Two electrons in a triple well, in one dimension

Two electrons (ħ = m = 1) move in the continuum on the whole line, in the potential v(x) = −4 exp(−(x + 3)²) − 4 exp(−x²) − 4.5 exp(−(x − 3)²). They have the softened Coulomb repulsion w(r) = 0.5/√(r² + 0.0625). E is the lowest singlet, and E′ the lowest triplet.

Bounds, including those on v, orbital energies and Onsager's cost, are rounded outwards (lower ones down, upper ones up). Gaps come from the printed numbers.

Cutting the line at ±7 with Neumann conditions can only lower E, and v ≥ −0.001 outside. With one or two electrons out there, their repulsion dropped and the rest bounded as below, the energy is at least −3.199 − 0.001 = −3.200 or −2 × 0.001 = −0.002. So a lower bound for |x| < 7 holds on the whole line, up to −3.200.

Inside the cuts, orbitals 1 to 3 have energies of at least −3.199, −2.819, −2.759. Dropping w gives E ≥ −2 × 3.199 = −6.398.

Onsager: w is positive definite, so the two electrons with countercharges 0.3, 0.3 and 0.7 at −3, 0 and 3 have energy ≥ 0, self-terms included. In place of their repulsion, v gains 0.3w(|x + 3|) + 0.3w(|x|) + 0.7w(|x − 3|), at a cost of ½(2 + 0.3² + 0.3² + 0.7²)w(0) + 0.3w(3) + 0.21w(6) ≤ 2.738. The new levels inside the cuts give E ≥ −2 × 2.327 − 2.738 = −7.392, worse than dropping w.

A preliminary trial state gives E ≤ −5.9. Bazley's inequality w ≥ P[P(w + c)⁻¹P]⁻¹P − c holds for any projection P and shift c > 0. If P keeps the orbital products with energy under the cutoff −5.9 + c, all others stay at or above −5.9, and a finite matrix gives the bound. For the orbitals (1,1) alone, ⟨w⟩ ≈ 1.064 would become 1/0.4068 − 1.5 ≈ 0.958 at c = 1.5. The cutoff −4.4 keeps six singlets and gives −5.908. The final trial state's main configurations in the first eight orbitals have these uncertified weights.
orbitals | energy | in that matrix's lowest state | in the final trial state
(1,2) | −3.199 − 2.819 = −6.018 | 0.7349 | 0.7335
(1,3) | −3.199 − 2.759 = −5.958 | 0.2614 | 0.2629
(1,1) | −2 × 3.199 = −6.398 | 0.0033 | 0.0029
(2,2) | −2 × 2.819 = −5.638 | 0.0004 | 0.0004
all others | – | under 0.0005 | 0.0003

Rayleigh–Ritz with walls at ±7 gives upper bounds, and gaps are relative to w's effect, 0.491.
c | cutoff | Neumann states | lower | upper | gap | time
1.5 | −4.4 | 6 | −5.90751 | −5.90726 | 0.051% | 40 ms
3 | −2.9 | 17 | −5.907451 | −5.907408 | 0.0088% | 40 ms
5 | −0.9 | 42 | −5.907442 | −5.907430 | 0.0024% | 40 ms
So −5.907442 ≤ E ≤ −5.907430. The trial state has ⟨w⟩ ≈ 0.0942 and largest natural occupations 1.063, 0.936, under 0.001, under 0.001, with 0.89, 0.11 and 1.00 electrons nearest to x = −3, 0 and 3.

The same method encloses the other state.
state | bound without w (inside the cuts) | main orbitals and weight | lower | upper | minus E
lowest triplet | −6.018 | (1,2), 73% | −5.9071195 | −5.9071149 | [0.0003105, 0.0003271]

Other repulsions give:
w | E | E′ − E
0.05/√(r² + 0.0625) | [−6.29118, −6.29116] | [0.28806, 0.28809]
0.125/√(r² + 0.0625) | [−6.13632, −6.13627] | [0.15190, 0.15197]
0.25/√(r² + 0.0625) | [−5.96121, −5.96119] | [0.00489, 0.00493]
0.75/√(r² + 0.0625) | [−5.86186, −5.86184] | [0.00006, 0.00010]